Thermal correlation of the spin-½ compass–Heisenberg model on the simple cubic lattice at T = 30

The infinite simple cubic lattice has a site at each integer (x,y,z). Sites that differ by (1,0,0) share a bond of type 1, that differ by (0,1,0) share a bond of type 2, and those that differ by (0,0,1) share a bond of type 3. Each site has Pauli matrices X, Y, Z, and H is the sum of 3 XᵢXⱼ + YᵢYⱼ + ZᵢZⱼ over bonds of type 1, XᵢXⱼ + 3 YᵢYⱼ + ZᵢZⱼ over bonds of type 2 and XᵢXⱼ + YᵢYⱼ + 3 ZᵢZⱼ over bonds of type 3. Bound ⟨X₁X₂⟩, where spin 1 is on the site at (0,0,0) and spin 2 is on the site at (1,0,0), in any equilibrium state at temperature T = 30 that has all of H's symmetries.

Bounds are rounded outwards (lower ones down, upper ones up), unless marked "about". Gaps come from the printed numbers.

In equilibrium no local operator a can lower the free energy, which gives the energy–entropy balance ⟨a†[H,a]⟩/T ≥ ⟨a†a⟩ ln(⟨a†a⟩/⟨aa†⟩). The right side is convex, and so at least its tangent (1 + t)⟨a†a⟩ − c⟨aa†⟩ whenever c ≥ eᵗ.

Number the nearby sites 3 = (−1,0,0), 4 = (0,1,0), 5 = (0,−1,0), 6 = (0,0,1), 7 = (0,0,−1), 8 = (2,0,0), 9 = (1,1,0), 10 = (1,−1,0), 11 = (1,0,1), 12 = (1,0,−1). Then [H, X₁] = −2iZ₁Y₂ − 2iZ₁Y₃ + 2iY₁Z₂ + 2iY₁Z₃ − 6iZ₁Y₄ − 6iZ₁Y₅ + 2iY₁Z₄ + 2iY₁Z₅ − 2iZ₁Y₆ − 2iZ₁Y₇ + 6iY₁Z₆ + 6iY₁Z₇ and [H, Z₁] = −6iY₁X₂ − 6iY₁X₃ + 2iX₁Y₂ + 2iX₁Y₃ − 2iY₁X₄ − 2iY₁X₅ + 6iX₁Y₄ + 6iX₁Y₅ − 2iY₁X₆ − 2iY₁X₇ + 2iX₁Y₆ + 2iX₁Y₇, and so on. Symmetry, with complex conjugation, reduces the averages needed below to m₁ = ⟨X₁X₂⟩, m₂ = ⟨Z₁Z₂⟩, m₃ = ⟨X₂X₄⟩, m₄ = ⟨X₂X₃⟩, m₅ = ⟨Z₂Z₃⟩ and m₆ = ⟨Z₂Z₄⟩. Each inequality is scaled to whole numbers.

For a lower bound:
a = −Y₁Y₂ + Z₁Z₂ has ⟨a†a⟩ = 2 + 2m₁, ⟨aa†⟩ = 2 + 2m₁ and ⟨a†[H,a]⟩ = −72m₁ − 56m₂ − 32m₃ − 24m₄, and with t = 0, c = 1 gives −9m₁ − 7m₂ − 4m₃ − 3m₄ ≥ 0.
a = −iY₂ + X₁Z₂ − iY₁ + Z₁X₂ has ⟨a†a⟩ = 4 − 4m₁ + 8m₂, ⟨aa†⟩ = 4 + 4m₁ and ⟨a†[H,a]⟩ = 16 − 136m₁ − 48m₂ − 64m₃ + 24m₄ − 16m₅ − 32m₆, and with t = 1/2, c = 5/3 gives 9 + 61m₁ − 102m₂ − 16m₃ + 6m₄ − 4m₅ − 8m₆ ≥ 0.
a = −iY₂ + X₁Z₂ + iY₁ − Z₁X₂ has ⟨a†a⟩ = 4 − 4m₁ − 8m₂, ⟨aa†⟩ = 4 + 4m₁ and ⟨a†[H,a]⟩ = 32 − 152m₁ − 144m₂ + 128m₃ + 24m₄ + 16m₅ + 32m₆, and with t = 1, c = 11/4 gives 61 + 209m₁ + 168m₂ + 64m₃ + 12m₄ + 8m₅ + 16m₆ ≥ 0.
The positive operator (1 − X₂X₄)(1 − Y₂Y₄) gives 1 − 2m₃ − m₆ ≥ 0.
Added with weights 24, 5, 4, 24, these make 313 + 925m₁ − 6m₂ + 32m₃ + 6m₄ + 12m₅ ≥ 0. As no m exceeds 1 in size, m₁ ≥ −369/925, about −0.399.

For an upper bound:
a = −Y₁Y₂ − Z₁Z₂ has ⟨a†a⟩ = 2 − 2m₁, ⟨aa†⟩ = 2 − 2m₁ and ⟨a†[H,a]⟩ = −72m₁ − 56m₂ + 32m₃ + 24m₄, and with t = 0, c = 1 gives −9m₁ − 7m₂ + 4m₃ + 3m₄ ≥ 0.
a = −iY₂ − X₁Z₂ − iY₁ − Z₁X₂ has ⟨a†a⟩ = 4 + 4m₁, ⟨aa†⟩ = 4 − 4m₁ + 8m₂ and ⟨a†[H,a]⟩ = −16 − 136m₁ − 80m₂ − 32m₃ − 24m₄, and with t = 0, c = 1 gives −2 − 47m₁ + 20m₂ − 4m₃ − 3m₄ ≥ 0.
a = −iY₂ − X₁Z₂ + iY₁ + Z₁X₂ has ⟨a†a⟩ = 4 + 4m₁, ⟨aa†⟩ = 4 − 4m₁ − 8m₂ and ⟨a†[H,a]⟩ = −32 − 152m₁ − 80m₂ − 32m₃ − 24m₄, and with t = −1/8, c = 23/26 gives −401 − 4721m₁ − 3800m₂ − 416m₃ − 312m₄ ≥ 0.
Added with weights 423, 326, 1, these make −1053 − 23850m₁ − 241m₂ − 28m₃ − 21m₄ ≥ 0. As no m exceeds 1 in size, m₁ ≤ −763/23850, about −0.032.

Imposing this for every a on k connected sites, at 12 equally spaced t up to ±0.55, with stationarity and positive density matrices on k + 1 sites, is a semidefinite program. Gaps are relative to the size of a 14-site cluster's uncertified −0.098.
k | shapes of k sites | unknown averages | m₁ ≥ | m₁ ≤ | gap | time
1 | 1 | 2 | −1.000 | 0.252 | 1278% | 0.09 s
2 | 1 | 6 | −0.370 | −0.044 | 333% | 0.1 s
3 | 2 | 96 | −0.191 | −0.060 | 134% | 2 s

At k = 3, the range is [−0.578, 0.578] without the balance inequalities, [−0.530, −0.060] with only the negative t, [−0.191, −0.056] with only the positive t, and [−0.194, −0.059] with four t up to ±0.45. Leaving out stationarity changes neither end by as much as 0.001. At other temperatures, with the t spaced to suit, it is [−0.029, −0.021] at T = 120, [−0.068, −0.038] at T = 60, [−0.535, −0.073] at T = 15 and [−0.578, −0.054] at T = 15/2.